Closed-form bounds for [5]helicene in the Hubbard model

The molecule is C₂₂H₁₄, with the SMILES c1ccc2c(c1)ccc1ccc3ccc4ccccc4c3c12. Its 22 carbons, numbered in that order, have one π orbital each, and the 26 bonds are 1–2–3–4–5–6, 7–8–…–22, 1–6, 4–22, 5–7, 9–22, 12–21 and 15–20. The Hamiltonian is H = −t Σ hᵢⱼ + U Σ nᵢ↑nᵢ↓, where hᵢⱼ = Σσ (c†ᵢσ cⱼσ + h.c.) hops along a bond. Here t = 1 and U = 2.4, so energies are in units of t.

We bracket E₀, the lowest energy of this finite lattice model with 22 π electrons, from the bond graph and its spectrum. Working figures are rounded, while bounds come from interval arithmetic.

Bounds are rounded outwards (lower ones down, upper ones up), and working figures to the nearest. Gaps and percentages come from the printed bounds.

The graph is bipartite, with the 11 atoms 1, 3, 5, 8, 10, 12, 14, 16, 18, 20 and 22 on one sublattice and 11 on the other, so by Lieb's theorem the ground state has spin 0. Its adjacency matrix A has no zero eigenvalues, and the eigenvalues are ±x, where y = x² solves y¹¹ − 26y¹⁰ + 287y⁹ − … − 169 = 0. So x = 2.5511, 2.2572, 1.9442, 1.6557, 1.4642, 1.3306, 1.2185, 1.0672, 0.7872, 0.6567 and 0.5354. Dropping the repulsion gives E₀ ≥ −2Σx ≥ −30.937.

At half filling the repulsion equals 1.2Σ(nᵢ − 1)². Shared equally among each atom's bonds, it leaves 26 dimers, whose lowest states are singlets at w/2 − √(w²/4 + 4), with w the mean of 2.4/degree over the two ends.

degrees | bonds | w | energy ≥
2 and 2 | 9 | 6/5 | −1.4881
2 and 3 | 10 | 1 | −1.5616
3 and 3 | 7 | 4/5 | −1.6397

These add up to −40.4868, worse than dropping the repulsion. Give each atom all of its repulsion and half of each hop. Its d neighbours act as one orbital with hopping √d/2, so that star's lowest energy is 0.6 − √(0.36 + d). With 14 of degree 2 and eight of degree 3, E₀ ≥ −14×0.9363 − 8×1.2331 = −22.9730.

Langer and Mattis's bound splits H − 13.2 by spin, into two copies of Tσ + 0.6Σsᵢ(nᵢσ − ½), where Tσ is one spin's hopping and sᵢ = 2nᵢ,−σ − 1 = ±1 is conserved. With s the diagonal matrix of those signs, each is at least −½tr√(A² + 0.36 − 0.6(As + sA)). Changing sign on one sublattice reverses only the last term, so by concavity it can be dropped:
E₀ ≥ 13.2 − tr√(A² + 0.36) ≈ 13.2 − 2(2.6207 + 2.3356 + 2.0347 + 1.7611 + 1.5824 + 1.4596 + 1.3582 + 1.2243 + 0.9898 + 0.8895 + 0.8041) = −20.9200, and the certified bound is E₀ ≥ −20.921.

For upper bounds, let the two spins fill the negative levels of −A with opposite staggered potentials ±Δ. At Δ = 0.3, with ω = √(x² + Δ²), each eigenvalue ±x contributes −x²/ω to the hopping energy and Δ/ω to the total staggered moment.

x | eigenvalues | ω | x²/ω | Δ/ω
2.5511 | 2 | 2.569 | 2.533 | 0.117
2.2572 | 2 | 2.277 | 2.238 | 0.132
1.9442 | 2 | 1.967 | 1.922 | 0.153
1.6557 | 2 | 1.683 | 1.629 | 0.178
1.4642 | 2 | 1.495 | 1.434 | 0.201
1.3306 | 2 | 1.364 | 1.298 | 0.220
1.2185 | 2 | 1.255 | 1.183 | 0.239
1.0672 | 2 | 1.109 | 1.027 | 0.271
0.7872 | 2 | 0.842 | 0.736 | 0.356
0.6567 | 2 | 0.722 | 0.597 | 0.416
0.5354 | 2 | 0.614 | 0.467 | 0.489

The hopping energy is −30.128, and the moment per atom is m = 0.2520. Each atom's double occupancy is (1 − mᵢ²)/4, and uneven moments only lower the total, so this spin-density wave's repulsion is at most 13.2(1 − m²) ≈ 12.362, and E₀ ≤ −17.766. A self-consistent unrestricted determinant reaches −17.783, with |n↑ − n↓| = 0.35 (7, 14), 0.34 (8, 13), 0.33 (10, 11), 0.32 (6, 16), 0.31 (3, 19), 0.29 (2, 18), 0.28 (1, 17), 0.25 (21, 22), 0.23 (9, 12), 0.22 (4, 20) and 0.21 (5, 15) on the atoms in brackets.

The free determinant Φ can also be mixed with Σ(nᵢ↑ − ½)(nᵢ↓ − ½)Φ. Φ's bond orders pᵢⱼ = (sign A)ᵢⱼ are 0.619 (1–2), 0.710 (1–6), 0.706 (2–3), 0.583 (3–4), 0.536 (4–5), 0.479 (4–22), 0.572 (5–6), 0.515 (5–7), 0.765 (7–8), 0.519 (8–9), 0.537 (9–10), 0.561 (9–22), 0.746 (10–11) and 0.521 (21–22) up to symmetry. Before rounding, they have Σp⁴ = 3.817 over all pairs and Σp³ = 5.856 over bonds. By Wick's theorem the new state has norm² v = (22 + 2×3.817)/16 = 1.852, and lies (30.936 + 2×5.856)/(4v) = 5.757 above Φ. This two-state mixture has about −17.736 + 2.8785 − √(2.8785² + 5.76v), and gives E₀ ≤ −19.211.

With the two-state mixture, −20.921 ≤ E₀ ≤ −19.211, a gap of 8.9% of that state's binding energy from separate atoms. Redoing the closed-form constructions at other U, with Δ retuned (to 0, the free determinant, for U ≤ 2), gives:

U | E₀ ≥ | ≤ spin-density wave | ≤ two-state mixture | gap to the best of these
0.5 | −28.339 | −28.186 | −28.265 | 0.26%
1 | −26.036 | −25.436 | −25.741 | 1.1%
2 | −22.207 | −19.936 | −21.019 | 5.7%
4 | −16.819 | −11.943 | −12.215 | 38%
8 | −10.916 | −6.349 | 4.681 | 72%
16 | −6.153 | −3.230 | 37.979 | 90%